Local energies of the XXZ chain in a transverse field

Each site n ∈ ℤ has a spin ½, with Pauli matrices Xₙ, Yₙ, Zₙ, and

H = Σₙ [YₙYₙ₊₁ + ZₙZₙ₊₁ + 1.5 XₙXₙ₊₁ − 0.5 Zₙ].

Bound the ground-state energy per site, e, by Barta's inequality with Jastrow functions.

Bounds are rounded outwards (lower ones down, upper ones and ⟨H⟩ up). Gaps come from the printed bounds.

Turning sites 1, 3, … by π about z leaves no positive off-diagonal element. The ground state is then nonnegative, so for any ψ > 0, e is an average of the local energy Hψ/ψ per site over configurations, and at least its minimum.

For ψ = 1 the local energy is 0 on the repeated pattern ↑, 1 on ↓, −3.5 on ↑↓, −7/3 on ↑↑↓ and −2 on ↑↓↓, and a search of all patterns finds nothing lower than −3.5.

For ψ = Πₙ u^((1/2) ZₙZₙ₊₁), lowering Zₙ and lowering Zₙ₊₁ multiplies ψ by u^(−Zₙ₋₁ − Zₙ₊₂); lowering Zₙ and raising Zₙ₊₁, by u^(−Zₙ₋₁ + Zₙ₊₂) (with the values before the move).

pattern | local energy | at u = 3/4
↑ | 0.5 − 0.5u⁻² | −0.3889
↓ | 1.5 − 0.5u⁻² | 0.6111
↑↓ | −1 − 2.5u² | −2.40625
↑↑↓ | −13/6 − (1/6)u² | −2.2604
↑↑↓↓ | −1.25u⁻² − 0.25u² | −2.3628

Each piece of the local energy depends on at most four consecutive spins, so a configuration is a path through overlapping words, and the lowest is a cycle. The table shows a few, including the lowest from a search of them all, the pattern ↑↓, so e ≥ −2.40625. In units of 1/288, the pieces that depend on a word's last spin and on none later add up to −112 on ↑↑↑↑, −288 on ↑↑↑↓, −1152 on ↑↑↓↑, −848 on ↑↑↓↓, −576 on ↑↓↑↑, −549 on ↑↓↑↓, −513 on ↑↓↓↑, 288 on ↑↓↓↓, 0 on ↓↑↑↑, −225 on ↓↑↑↓, −837 on ↓↑↓↑, −288 on ↓↑↓↓, −1136 on ↓↓↑↑, −864 on ↓↓↑↓, −576 on ↓↓↓↑, 176 on ↓↓↓↓. With V equal to −54 on ↑↑↑, −459 on ↑↑↓, 0 on ↑↓↑, −263 on ↑↓↓, 0 on ↓↑↑, −144 on ↓↑↓, −443 on ↓↓↑, −326 on ↓↓↓, adding V(word without its first spin) − V(word without its last) brings each to −693 or more.

For ψ = Πₙ u^((1/2) Zₙ) v^((1/2) ZₙZₙ₊₁) w^((1/2) ZₙZₙ₊₂) t^((1/2) ZₙZₙ₊₃), lowering Zₙ and lowering Zₙ₊₁ multiplies ψ by u⁻² v^(−Zₙ₋₁ − Zₙ₊₂) w^(−Zₙ₋₂ − Zₙ₋₁ − Zₙ₊₂ − Zₙ₊₃) t^(−Zₙ₋₃ − Zₙ₋₂ − Zₙ₊₃ − Zₙ₊₄); lowering Zₙ and raising Zₙ₊₁, by v^(−Zₙ₋₁ + Zₙ₊₂) w^(−Zₙ₋₂ + Zₙ₋₁ − Zₙ₊₂ + Zₙ₊₃) t^(−Zₙ₋₃ + Zₙ₋₂ − Zₙ₊₃ + Zₙ₊₄).

pattern | local energy | at u = 13/12, v = 7/12, w = 20/23, t = 20/21
↑ | 0.5 − 0.5u⁻²v⁻²w⁻⁴t⁻⁴ | −2.1617
↓ | 1.5 − 0.5u²v⁻²w⁻⁴t⁻⁴ | −2.1661
↑↓ | −1 − 2.5v²w⁻⁴t⁴ | −2.2241
↑↑↓ | −0.5 − (1/6)u⁻²v²t⁻⁴ − (5/3)w²t⁻⁴ | −2.0906
↑↑↓↑↓↑↑↓↓ | −7/18 − (1/9)u⁻²v²w² − (5/9)(v⁻²w⁴t⁻² + t² + v²w⁻²t⁻²) − (1/18)u²v²w⁴ | −2.23463

With words of eight spins, the search finds no cycle below the pattern ↑↑↓↑↓↑↑↓↓, so e ≥ −2.2347.

A matrix-product state of bond dimension 32 gives e ≤ −2.107. Each row below optimizes one factor for every product of z components of its type. The factors printed above were simplified, so a row of the same type can do better. A gap is the distance to −2.107 as a fraction of |e| ≈ 2.107.

products | factors | e ≥ | gap | some lowest patterns | ⟨H⟩ in ψ | time
one site | 1 | −3.5 | 66% | ↑↓ | −1.49999 | 0.01 s
pairs, distance ≤ 1 | 2 | −2.389 | 13% | ↑↓, ↑↑↓↓ | −1.925 | 0.01 s
pairs, distance ≤ 2 | 3 | −2.359 | 12% | ↑↓, ↑↑↓↓, ↑↑↑↓↓ | −2.046 | 0.01 s
pairs, distance ≤ 3 | 4 | −2.231 | 5.9% | ↑, ↓, ↑↓ | −2.053 | 0.03 s
pairs, distance ≤ 4 | 5 | −2.220 | 5.4% | ↑, ↓, ↑↓ | −2.058 | 0.04 s
pairs, distance ≤ 5 | 6 | −2.219 | 5.3% | ↑, ↓, ↑↓ | −2.058 | 0.06 s
pairs, distance ≤ 6 | 7 | −2.218 | 5.3% | ↑, ↓, ↑↓ | not computed | 0.3 s
degree ≤ 4, distance ≤ 4 | 15 | −2.204 | 4.6% | ↓, ↑↓, ↑↑↑↓↓↓ | −2.078 | 0.2 s
degree ≤ 4, distance ≤ 5 | 26 | −2.165 | 2.8% | ↑↓↓↓↓↓, ↑↑↑↑↓↑↓↓↓, ↑↑↑↑↓↓↓↑↓ | −2.091 | 0.9 s

So local energies and that state give −2.165 ≤ e ≤ −2.107. The lower bound comes from the optimized factors of the row “degree ≤ 4, distance ≤ 5”, by a separate certificate that is not printed. For comparison, locally translation-invariant density matrices on seven spins give e ≥ −2.161 (0.6 s). Altogether, with those density matrices, −2.161 ≤ e ≤ −2.107.